Ground-state bootstrap of three planar rotors with cosine coupling

The angles φⱼ have period 2π, and nⱼ = −i ∂/∂φⱼ has no cut-off. H = n₁² + 0.5n₂² + n₃² + V, with
  V = −6 cos 2φ₁ + cos(φ₁ + φ₂) − 4 cos(φ₁ − φ₃) + cos 2φ₃.
Bound the ground energy E₀ on both sides.

Bounds are rounded outwards (lower ones down, upper ones up). Gaps and growth factors come from the printed numbers.

The ground state is invariant under (φ₁, φ₂, φ₃) → (−φ₁, −φ₂, −φ₃) and (φ₁, φ₂, φ₃) → (φ₁ + π, φ₂ + π, φ₃ + π). For an angle θ, write i[H, θ] = 2κm with [θ, m] = i, and V′ = i[m, V]. The stationarity of m sin tθ is the recursion 2κt⟨m cos tθ m⟩ = ⟨V′ sin tθ⟩ − ½κt³⟨cos tθ⟩. For instance, at t = 1:
  θ = 2φ₁: κ = 4, m = 0.5n₁, V′ = 6 sin 2φ₁ − 0.5 sin(φ₁ + φ₂) + 2 sin(φ₁ − φ₃)
    ⟨m cos θ m⟩ = (12 − 8⟨cos 2φ₁⟩ + 4⟨cos(φ₁ + φ₃)⟩ − ⟨cos(φ₁ − φ₂)⟩ − 12⟨cos 4φ₁⟩ + ⟨cos(3φ₁ + φ₂)⟩ − 4⟨cos(3φ₁ − φ₃)⟩)/32
  θ = φ₁ + φ₂: κ = 1.5, m = (2n₁ + n₂)/3, V′ = (24 sin 2φ₁ − 3 sin(φ₁ + φ₂) + 8 sin(φ₁ − φ₃))/3
    ⟨m cos θ m⟩ = (−6 − 9⟨cos(φ₁ + φ₂)⟩ + 48⟨cos(φ₁ − φ₂)⟩ + 16⟨cos(φ₂ + φ₃)⟩ − 48⟨cos(3φ₁ + φ₂)⟩ + 6⟨cos(2φ₁ + 2φ₂)⟩ − 16⟨cos(2φ₁ + φ₂ − φ₃)⟩)/36
  θ = φ₁ − φ₃: κ = 2, m = 0.5n₁ − 0.5n₃, V′ = 6 sin 2φ₁ − 0.5 sin(φ₁ + φ₂) + 4 sin(φ₁ − φ₃) + sin 2φ₃
    ⟨m cos θ m⟩ = (8 + 10⟨cos(φ₁ + φ₃)⟩ − 4⟨cos(φ₁ − φ₃)⟩ − ⟨cos(φ₂ + φ₃)⟩ − 12⟨cos(3φ₁ − φ₃)⟩ + ⟨cos(2φ₁ + φ₂ − φ₃)⟩ − 8⟨cos(2φ₁ − 2φ₃)⟩ + 2⟨cos(φ₁ − 3φ₃)⟩)/16

For a real periodic F, H is the local energy ε = (H exp F)/exp F plus a positive form in the operators ∂ⱼ − ∂ⱼF. Take
  F = 0.7 cos 2φ₁ − 0.2 cos(φ₁ + φ₂) + 0.5 cos(φ₁ − φ₃)
  ∂₁F = −1.4 sin 2φ₁ + 0.2 sin(φ₁ + φ₂) − 0.5 sin(φ₁ − φ₃)
  ∂₂F = 0.2 sin(φ₁ + φ₂)
  ∂₃F = 0.5 sin(φ₁ − φ₃)
  ε = −1.26 − 3.2 cos 2φ₁ + 0.7 cos(φ₁ + φ₂) − 0.7 cos(φ₁ + φ₃) − 3 cos(φ₁ − φ₃) + 0.28 cos(φ₁ − φ₂) + 0.1 cos(φ₂ + φ₃) + cos 2φ₃ + 0.98 cos 4φ₁ − 0.28 cos(3φ₁ + φ₂) + 0.7 cos(3φ₁ − φ₃) + 0.03 cos(2φ₁ + 2φ₂) − 0.1 cos(2φ₁ + φ₂ − φ₃) + 0.25 cos(2φ₁ − 2φ₃)
A sum of squares proves ε ≥ −6.7, so E₀ ≥ −6.7. With more harmonics,
  F = 0.78 cos 2φ₁ − 0.2 cos(φ₁ + φ₂) + 0.25 cos(φ₁ + φ₃) + 0.83 cos(φ₁ − φ₃) − 0.15 cos 2φ₃ − 0.04 cos 4φ₁ − 0.05 cos(3φ₁ − φ₃)
  ε = −2.0685 − 2.4644 cos 2φ₁ + 0.7 cos(φ₁ + φ₂) − 0.5698 cos(φ₁ + φ₃) − 2.421 cos(φ₁ − φ₃) + 0.312 cos(φ₁ − φ₂) + 0.166 cos(φ₂ + φ₃) + 0.05 cos(φ₂ − φ₃) + 0.4 cos 2φ₃ + 0.5518 cos 4φ₁ − 0.312 cos(3φ₁ + φ₂) + 0.5078 cos(3φ₁ + φ₃) + 0.8348 cos(3φ₁ − φ₃) − 0.032 cos(3φ₁ − φ₂) + 0.03 cos(2φ₁ + 2φ₂) − 0.05 cos(2φ₁ + φ₂ + φ₃) − 0.166 cos(2φ₁ + φ₂ − φ₃) + 0.0625 cos(2φ₁ + 2φ₃) + 0.7139 cos(2φ₁ − 2φ₃) − 0.03 cos(2φ₁ − φ₂ − φ₃) − 0.075 cos(φ₁ + 3φ₃) − 0.249 cos(φ₁ − 3φ₃) + 0.045 cos 4φ₃ − 0.2496 cos 6φ₁ + 0.032 cos(5φ₁ + φ₂) − 0.04 cos(5φ₁ + φ₃) − 0.3668 cos(5φ₁ − φ₃) + 0.03 cos(4φ₁ + φ₂ − φ₃) − 0.166 cos(4φ₁ − 2φ₃) + 0.015 cos(3φ₁ − 3φ₃) + 0.0128 cos 8φ₁ + 0.024 cos(7φ₁ − φ₃) + 0.0125 cos(6φ₁ − 2φ₃)
Now ε ≥ −6.23, so E₀ ≥ −6.23.

At level L, an operator O combines products of up to L of V's exponentials, and of up to L − 1 with one nⱼ. Every state has ⟨O†O⟩ ≥ 0, and the ground state is stationary and has ⟨O†[H, O]⟩ ≥ 0 too. The least and greatest ⟨H⟩ that they allow bound E₀, by exactly checked semidefinite duals. The gap is from the lower bound to the best trial energy, relative to the zero-point energy, E₀ − min V ≈ 4.62.

L | operators | lower, from ⟨O†O⟩ alone | lower | upper | gap | seconds
1 | 12 | −6.02 | −5.89 | none | 0.10 | 0.1
2 | 64 | −5.470 | −5.437 | −3.55 | 0.0045 | 8

Trial states give E₀ ≤ −5.30 (a product state) and E₀ ≤ −5.416 (all |nⱼ| ≤ 9). With constraints left out at level 2:

restriction | lower | distance from the best trial energy grows by
no exponential multiplies an nⱼ | −5.54 | ×5.9
⟨O†[H, O]⟩ ≥ 0 only at level 1, stationarity kept | −5.466 | ×2.4
no new operator uses 2φ₁ | −5.54 | ×5.9
no new operator uses φ₁ + φ₂ | −5.489 | ×3.5
no new operator uses φ₁ − φ₃ | −5.459 | ×2.0

The constraints bound other means too. The last two columns are uncertified.

mean of | certified at level 2, with ⟨H⟩ ≤ the trial energy | an optimum of ⟨O†O⟩ ≥ 0 at level 1 | product state
cos(φ₁ + φ₂) | [−0.710, −0.635] | −0.70 | −0.68
cos(φ₁ − φ₃) | [0.708, 0.726] | 0.72 | 0.69
cos 2φ₁ | [0.704, 0.724] | 0.72 | 0.73
cos 2φ₃ | [0.237, 0.265] | 0.22 | 0.30
n₁² | [1.528, 1.623] | 1.19 | 1.61
n₁n₂ | [0.028, 0.075] | 0.034 | 0 within 10⁻⁴
n₃² | [0.399, 0.451] | 0.34 | 0.43

The mean of cos 2φ₃ is provably positive, so that term is frustrated. Second-order perturbation theory gives −8.96, which is provably too low. The harmonic approximation min V + ½Σω, with min V ≈ −10.037 and ω ≈ 0.97, 1.47, 7.60, gives −5.017, which is provably too high.